Extinction rate of a population with infection, erosion and death by isolation

Each site of an infinite chain is empty (0) or holds a particle (1). Strings of adjacent sites change as follows:
1 → 0 at rate 1
10 → 11 and 01 → 11 at rate 0.5 each
10 → 00 and 01 → 00 at rate 0.25 each
010 → 000 at rate 1.5
Bound the gap α above the empty state: the supremum of the rates at which the mean particle number decays exponentially from every finite start.

Bounds are rounded outwards (lower ones down, upper ones up). Percentages come from the printed bounds.

Let [w] count the occurrences of a pattern w, with * for any site, and let a prime denote the expected rate of change. Empty sites can be eliminated, as in [10] = [1] − [11]. Then
[1]′ = −2[1] + 2.5[11] − 1.5[111]
[11]′ = [1] − 3.5[11] + [1*1] − 0.5[111]
[1*1]′ = [11] − 6[1*1] + 2.5[111] + [1**1] + 1.25[1*11] + 1.25[11*1] − 3[1111]
[111]′ = [11] + [1*1] − 5.5[111] + 0.5[1*11] + 0.5[11*1] − 0.5[1111]

Lower bounds. These equations need not close. It is enough to find a combination F, at least a multiple of the particle number, with F′ ≤ −γF in every finite configuration; then α ≥ γ.
- F = [1] has F′ = −2[1] + 2.5[11] − 1.5[111]. On the configurations 1, 11, 101, 111, 1001, 1011, 1101, 1111, −F′/F is 2.00, 0.75, 2.00, 0.83, 2.00, 1.17, 1.17, 0.88. In general −F′ − 0.75F = 1.25[010] + 0.25[111] ≥ 0, so α ≥ 0.75.
- F = 20[1] + 17[11] + 2[1*1] − 7[111] = 20[1] + 12[11] + 5[011] + 2[101] has F′ = −23[1] − 14.5[11] − 2[1*1] + 5[111] + 2[1**1] − [1*11] − [11*1] − 2.5[1111]. On the configurations 1, 11, 101, 111, 1001, 1011, 1101, 1111, −F′/F is 1.15, 1.06, 1.14, 1.07, 1.10, 1.07, 1.07, 1.09. In general −F′ − 1.02F = 0.16[1] + 0.44[010] + 1.7[111] + 2[0001] + 0.04[0011] + [0101] + 0.96[1010] + 2.5[1111] ≥ 0, so α ≥ 1.02.

Upper bounds. Ending the process once its particles span more than 3 sites only speeds the decay. The shapes 1, 11, 101, 111 then have the generator G = [[−4,1,0,0], [2.5,−3.5,0,1], [6,0,−8,1], [0,2.5,1,−4.5]]. The vector f = (4, 10, 5, 10) has −Gf = (6, 15, 6, 15) ≤ 1.50f, so α ≤ 1.50. Widths 2, 4, 6, 9, 12 with f optimized give 2.15, 1.25, 1.110, 1.0839, 1.08220 (the last in 4 s).

An F with F′ ≥ −γF likewise gives α ≤ γ. Linear programs over the patterns up to each length, verified in integers, give:
length | α ≥ | α ≤ | seconds
1 | 0.750 | 2.00 | 0.2
2 | 0.750 | 1.39 | 0.2
3 | 1.045 | 1.097 | 0.2
4 | 1.068 | 1.0830 | 0.3
5 | 1.0757 | 1.08216 | 0.3
6 | 1.0792 | 1.08212 | 0.7
8 | 1.08163 | 1.08211 | 16

So 1.08163 ≤ α ≤ 1.08211, a width of 0.044% of the upper bound. Counts of single sites reach 69% of the upper bound.